How much frustration a ferromagnet on a modulated diamond lattice survives, J = (J₁, −1, −0.5)

Spins 1/2 sit on an infinite diamond lattice with a periodic pattern of couplings. Its 3D cell has eight sites (A1 to A4, B1 to B4), and A3(0,0,1) is A3 shifted by (0,0,1) cells. Each cell's 16 bonds form three symmetry classes:
class 1, J₁ > 0: A1–A2, A1–A3(0,0,1), A2–A4, A3–A4 (making chains)
class 2, J₂ = −1: A1–B1, A1–B4(0,−1,1), A2–B2(−1,0,0), A2–B3(−1,0,1), A3–B2, A3–B3, A4–B1(0,1,0), A4–B4 (making chains)
class 3, J₃ = −0.5: B1–B2, B1–B3(0,−1,1), B2–B4(1,−1,0), B3–B4(1,0,0) (making chains)
H = Σ J Sᵢ·Sⱼ counts each bond once, with ħ = 1. Bound J₁*, the largest J₁ at which the fully polarized state is a ground state.

Bounds are rounded outwards (lower ones down, upper ones up), and a tiny safety margin can shift even round values. Gaps and percentages come from the printed bounds.

Let p₁, p₂, p₃ average the singlet projector Π = 1/4 − S·S by class. A cell's energy exceeds the polarized state's by −4J₁p₁ + 8p₂ + 2p₃. Three spins obey aΠ₁₂ + bΠ₂₃ ≥ Π₁₃/(1/a + 1/b) for a, b > 0, like conductances in series. The path A1–B4(0,−1,1)–B2(−1,0,1)–A3(−1,0,1)–B3(−1,0,1)–A2 spans a class-1 bond. Sharing each ferromagnetic coupling among that path's symmetry copies gives 1/2 to each of its four class-2 bonds and 1/2 to its one class-3 bond. So J₁* ≥ 1/(4 × 2 + 2) = 1/10.

To test magnons of long wavelength, tilt the spins by small angles proportional to u = 0, −4, 0, 0, 0, 0, 0, −1 on A1, A2, A3, A4, B1, B2, B3, B4, growing by 3, 0 and 0 per cell along the axes. A bond's Π is then proportional to (Δu)², and by class Σ(Δu)² is 2 × 4² = 32, 4 × 1² = 4 and 2 × 2² = 8. So J₁* ≤ (4 + 0.5 × 8)/32 = 1/4 = 0.25.

Each of these optimized states lies below the polarized one for J₁ over its entry, by interval arithmetic.
state | J₁* ≤
eight unentangled spins, repeated by (1,0,0) (0,1,0) (0,0,1), with p₁ = 0.11 | 0.269
one 16-site cluster, repeated by (1,0,0) (0,1,1) (0,1,−1), with p₁ = 0.14 | 0.268
one 16-site cluster joined by two 4-site, two 3-site and one 2-site gate, repeated by (1,0,0) (0,1,1) (0,1,−1), with p₁ = 0.17 | 0.268
A search for compact bound states of two, three or four magnons found none that beats one magnon.

Spread the coefficients of −4J₁p₁ + 8p₂ + 2p₃ over a cluster to make an operator W, perhaps with added terms whose weights cancel over equivalent places. If W ≥ 0, then summing its symmetry copies shows that no state lies below the polarized one, so J₁* ≥ J₁. Here are five of 38 clusters tried with tuned weights, each the best trade-off of bound and simplicity in its size range, except IV, picked as a weaker contrast:
I, a hexagon with one of its twelve neighbours: A1, A2, B2(−1,0,0), B4(0,−1,0), A4(0,−1,0), B1, B1(−1,0,0)
II, a hexagon with three of its twelve neighbours: A1, A2, B2(−1,0,0), B4(0,−1,0), A4(0,−1,0), B1, A1(0,0,−1), B2, B4(0,−1,1)
III, a hexagon with four of its twelve neighbours and one further site: A1, A2, B2(−1,0,0), B4(0,−1,0), A4(0,−1,0), B1, A1(0,0,−1), A2(0,−1,0), B1(−1,0,0), B4(0,−1,1), B3(−1,−1,1)
IV, a hexagon with six of its twelve neighbours: A1, A2, B2(−1,0,0), B1(−1,0,0), B3(−1,−1,1), B4(0,−1,1), B1, B3(−1,0,1), B4(0,−1,0), B2(−1,0,1), A3(−1,0,0), A4(0,−1,1)
V, a hexagon with six of its twelve neighbours and two further sites: A1, A2, B2(−1,0,0), B1(−1,0,0), B3(−1,−1,1), B4(0,−1,1), A1(−1,0,0), A2(0,−1,0), B1, B3(−1,0,1), B4(0,−1,0), B2(−1,0,1), A4(0,−1,0), A3(−1,0,1)
The table has the best J₁ at which a search by Newton's method certified each, to 0.001, with the number of free weights in brackets.
cluster | sites | equal weights | tuned weights | added pair terms | added four-site terms | gap relative to 0.250 | seconds
I | 7 | 0.083 | 0.099 (4) | 0.130 (6) | 0.131 (7) | 48% | 0.2
II | 9 | 0.062 | 0.099 (6) | 0.159 (16) | 0.164 (70) | 34% | 10
III | 11 | 0.125 | 0.138 (10) | 0.185 (31) | not run | 26% | 6
IV | 12 | 0.027 | 0.049 (4) | 0.185 (11) | not run | 26% | 5
V | 14 | 0.133 | 0.162 (7) | 0.174 (21) | not run | 30% | 13

At J₁ = 0.16, number the sites of V from 1 to 14 and share out these weights evenly:
Π, class 1, total −0.64: −0.29 over 1–2; −0.35 over 7–14, 8–13
Π, class 2, total 8: 1.91 over 1–6, 2–3; 1.69 over 1–9, 2–10; 1.55 over 4–7, 5–8; 1.63 over 9–13, 10–14; 1.22 over 11–13, 12–14
Π, class 3, total 2: 0.99 over 3–4, 5–6; 0.73 over 3–11, 6–12; 0.28 over 4–5
Interval Cholesky factorization proves W ≥ 0.0046 outside the polarized multiplet, where it vanishes, so J₁* ≥ 0.16. The table's 0.162 comes from a separate certificate at that J₁, with the weights tuned to seven decimals.

The best lower bound is the table's entry for III with added pair terms, whose certificate isn't printed. So 0.185 ≤ J₁* ≤ 0.250. Cluster III closes 57% of the distance from 0.1 to 0.250. No state tried beats the single magnon's 0.250, but the bounds leave room for one.